A moment hierarchy for spins 1/2 on a polyhedron of 12 quadrilaterals and 8 pentagons

All 26 sites have spin s = 1/2. H = Σ J Sᵢ·Sⱼ over 44 bonds:
J = 1 on the path 1–2–…–26, 1–12, 1–20, 2–11, 3–6, 3–21, 4–11, 5–9, 6–22, 7–23, 8–24, 9–26, 10–13, 12–15, 14–17, 14–26, 16–20, 17–25, 18–24, 19–23
It has 6.7×10⁷ states and 8 site symmetries. Enclose its ground-state energy E₀.

Bounds are rounded outwards (lower ones down, upper ones up). Gaps and percentages come from the printed bounds.

Luttinger–Tisza. As a matrix, J + diag(μ) ⪰ 0 for μ = 2.42 on {1,5,8,10,16,19,21,26}, 2.83 on {2,4,7,13,15,18,22,25}, 3.83 on {3,6,11,12,14,17,23,24} and 2.35 on {9,20}. Then H + ½Σ μSᵢ² is a sum of squares, and E₀ ≥ −½Σ μ s(s+1) = −½(8×2.42×0.75 + 8×2.83×0.75 + 8×3.83×0.75 + 2×2.35×0.75) ≥ −29.003. With s² instead, unentangled states have ⟨H⟩ ≥ −9.668.

Or split H into solvable pieces and their symmetry images, and add up the minima. S(A) sums the spins on the sites A:
  0.5 S₃·S(2,4,6,21) ≥ −0.5×(1/2)×(2 + 1) = −0.75 [8 images]
  0.5 S₉·S(5,8,10,26) ≥ −0.5×(1/2)×(2 + 1) = −0.75; likewise S₂₀·S(1,16,19,21)
  0.5 S₁·S(2,12,20) ≥ −0.5×(1/2)×(3/2 + 1) = −0.625 [8 images]
  0.5 S₂·S(1,3,11) ≥ −0.5×(1/2)×(3/2 + 1) = −0.625 [8 images]
Pairs in several pieces get their full J: 2×0.5 = 1 on 1–2, 1–12, 1–20, 2–3, 2–11, 3–6 (and pairs equivalent by symmetry). So E₀ ≥ −8×0.75 − 2×0.75 − 8×0.625 − 8×0.625 = −17.5. Luttinger–Tisza's optimum would make 0.5 S₃·S(2,4,6,21) ≈ −1.44, below its minimum.

Singlets on 1–12, 2–11, 3–21, 4–5, 6–22, 7–23, 8–24, 9–26, 10–13, 14–15, 16–20, 17–25, 18–19 give E₀ ≤ −13×0.75 = −9.75.

Matrix-product states of spin 0 keeping 10, 30, 100 and 300 multiplets (14 s) certify E₀ ≤ −14.362, −14.563, −14.614 and −14.616. From below, minimize ⟨H⟩ over moments that obey ⟨O†O⟩ ≥ 0 for O in a growing span of operators, and two commutator conditions that any ground state meets. Quadratics are Sᵢ·Sⱼ, Sᵢ×Sⱼ and the symmetric traceless tensors SᵢᵃSⱼᵇ. Gaps are relative to the best trial energy, −14.616:
  the identity and the 26 spins, which is Luttinger–Tisza with the best μ (49 moments, <0.1 s): E₀ ≥ −28.971, gap 98.2%
  + quadratics on the 44 bonds (397 moments, 0.3 s): E₀ ≥ −15.945, gap 9.1%
  + ⟨[H, Sᵢ·Sⱼ×Sₖ]⟩ = 0 on connected sites, where it needs no new moments (397 moments, 0.3 s): no equation qualifies yet, so no gain
  + ⟨[O†, [H, O]]⟩ ≥ 0 on bonds (418 moments, 0.6 s): E₀ ≥ −15.768, gap 7.9%
So −0.6065 ≤ E₀/26 ≤ −0.5621. Entanglement gains at least −9.668 + 14.616 = 4.948, and the enclosure's width, 1.152, is 23% of that.

The quadratics gain 13.026 in reaching −15.945. That bound barely changes without Sᵢ·Sⱼ, falls to −18.171 (17% of the gain lost) without Sᵢ×Sⱼ and barely changes without the tensors.

Uncertified mean ⟨Sᵢ·Sⱼ⟩ in the last relaxation (trial state in brackets), for 68 of the 325 pairs:
  distance 1: −0.434 (−0.432) on 8 pairs like 1–2, −0.353 (−0.344) on 8 pairs like 1–12, −0.303 (−0.244) on 8 pairs like 1–20, −0.329 (−0.241) on 8 pairs like 2–3, −0.387 (−0.401) on 8 pairs like 2–11, −0.330 (−0.329) on 4 pairs like 3–6
  distance 2: 0.134 (0.095) on 8 pairs like 1–3
  distance 3: −0.152 (−0.094) on 8 pairs like 1–4
  distance 4: 0.042 (0.017) on 4 pairs like 1–5
  distance 5: −0.192 (−0.095) on 4 pairs like 1–8
The pieces' gap of 20% arises as the trial state's unrounded correlations give 0.5 S₃·S(2,4,6,21) ≈ −0.66 against −0.75, 0.5 S₉·S(5,8,10,26) ≈ −0.49 against −0.75, 0.5 S₁·S(2,12,20) ≈ −0.51 against −0.625 and 0.5 S₂·S(1,3,11) ≈ −0.54 against −0.625.

With ⟨H⟩ at most the trial energy, quadratics and commutators certify that in any ground state ⟨Sᵢ·Sⱼ⟩, averaged over the 8 pairs like 2–3, is in [−0.531, −0.006], out of [−0.75, 0.25]. Likewise S(S+1) ≤ 29.2, so the total spin is at most 4.